Frenkel–Kontorova chain in the potential (1 − cos x) + 0.2(1 − cos 2x)

An infinite classical chain has atoms at real positions xᵢ, measured as phases of the substrate (radians in H), and H = Σ [W(xᵢ₊₁ − xᵢ) + V(xᵢ)], with W(d) = (d − a)²/2 and V(x) = (1 − cos x) + 0.2(1 − cos 2x). Bound the least energy per site, E₀, over all configurations and mean spacings, for a = 30°, 60°, 100°, 125°, 130° and 170°.

Bounds are rounded outwards (lower ones down, upper ones up). Gaps come from the printed bounds.

Give the link from x to y the energy W(y − x) + (V(x) + V(y))/2 + u(y) − u(x). For any bounded u the last two terms telescope, so the cheapest link bounds E₀ from below. The symmetry (x, y) → (−y, −x) allows an odd u, so take u = Σ bₘ sin mx, with m = 1 to n. A linear program chooses the bₘ, and interval arithmetic on a refined grid, with a bound on the curvature between its points, proves each minimum. By periodicity only |y − x − a| ≤ π matters.

For a = 30°, the trial state, from a search of periodic ones, has every x = 0°. It gives E₀ ≤ 0.13708, while states with mean steps of 51.4° and 60° lie 571% and 668% higher (such comparisons use unrounded energies, and omit rivals with periods over 7 sites, which can lie closer or slightly lower). With u = 0 a cheapest link runs from about −10° to 10°, and changes sin x by 0.35, which a chain cannot do on average. Percentages are relative to the upper bound.

n | bₘ | lower bound | gap
0 | – | 0.0423 | 69%
1 | 0.53 | 0.13706 | 0.015%

For a = 60°, the trial state has every x = 0°. It gives E₀ ≤ 0.54832, while states with mean steps of 51.4° and 60° lie 57% and 67% higher. With u = 0 a cheapest link runs from about −21° to 21°, and changes sin x by 0.72.

n | bₘ | lower bound | gap
0 | – | 0.167 | 70%
1 | 1.02 | 0.54805 | 0.049%

For a = 100°, the trial state takes x = 0°, 55.7°, 180°, 304.3° and repeats 360° further on, a mean step of 90°. It gives E₀ ≤ 1.04915, while states with mean steps of 102.9° and 72° lie 1.8% and 4.9% higher. With u = 0 a cheapest link runs from about −36° to 36°, and changes sin x by 1.2.

n | bₘ | lower bound | gap
0 | – | 0.448 | 57%
1 | 0.505 | 0.9717 | 7.4%
2 | 0.461, 0.051 | 1.0134 | 3.4%
3 | 0.428, 0.037, 0.042 | 1.04470 | 0.42%
5 | not listed | 1.04883 | 0.031%

For a = 125°, the trial state takes x = 40.2°, 180°, 319.8° and repeats 360° further on, a mean step of 120°. It gives E₀ ≤ 1.05847, while states with mean steps of 102.9° and 144° lie 7.8% and 9.0% higher. With u = 0 a cheapest link runs from about −46° to 46°, and changes sin x by 1.4.

n | bₘ | lower bound | gap
0 | – | 0.678 | 36%
1 | 0.273 | 1.05713 | 0.13%

For a = 130°, the trial state takes x = −40.2°, 40.2°, 180° and repeats 360° further on, a mean step of 120°. It gives E₀ ≤ 1.06989, while states with mean steps of 144° and 102.9° lie 5.5% and 10% higher. With u = 0 a cheapest link runs from about −49° to 49°, and changes sin x by 1.5.

n | bₘ | lower bound | gap
0 | – | 0.727 | 32%
1 | 0.226 | 1.0560 | 1.3%
2 | 0.2515, −0.0156 | 1.06056 | 0.87%
3 | 0.2890, −0.0150, −0.0298 | 1.06692 | 0.28%
5 | not listed | 1.06984 | 0.0047%

For a = 170°, the trial state takes x = 0°, 180° and repeats 360° further on, a mean step of 180°. It gives E₀ ≤ 1.01524, while states with mean steps of 154.3° and 144° lie 12% and 18% higher. With u = 0 a cheapest link runs from about −167° to 2°, and changes sin x by 0.26.

n | bₘ | lower bound | gap
0 | – | 0.9979 | 1.7%
1 | 0.04 | 1.0024 | 1.3%
2 | 0.001, −0.085 | 1.01522 | 0.0020%

The lower bounds took 3 s.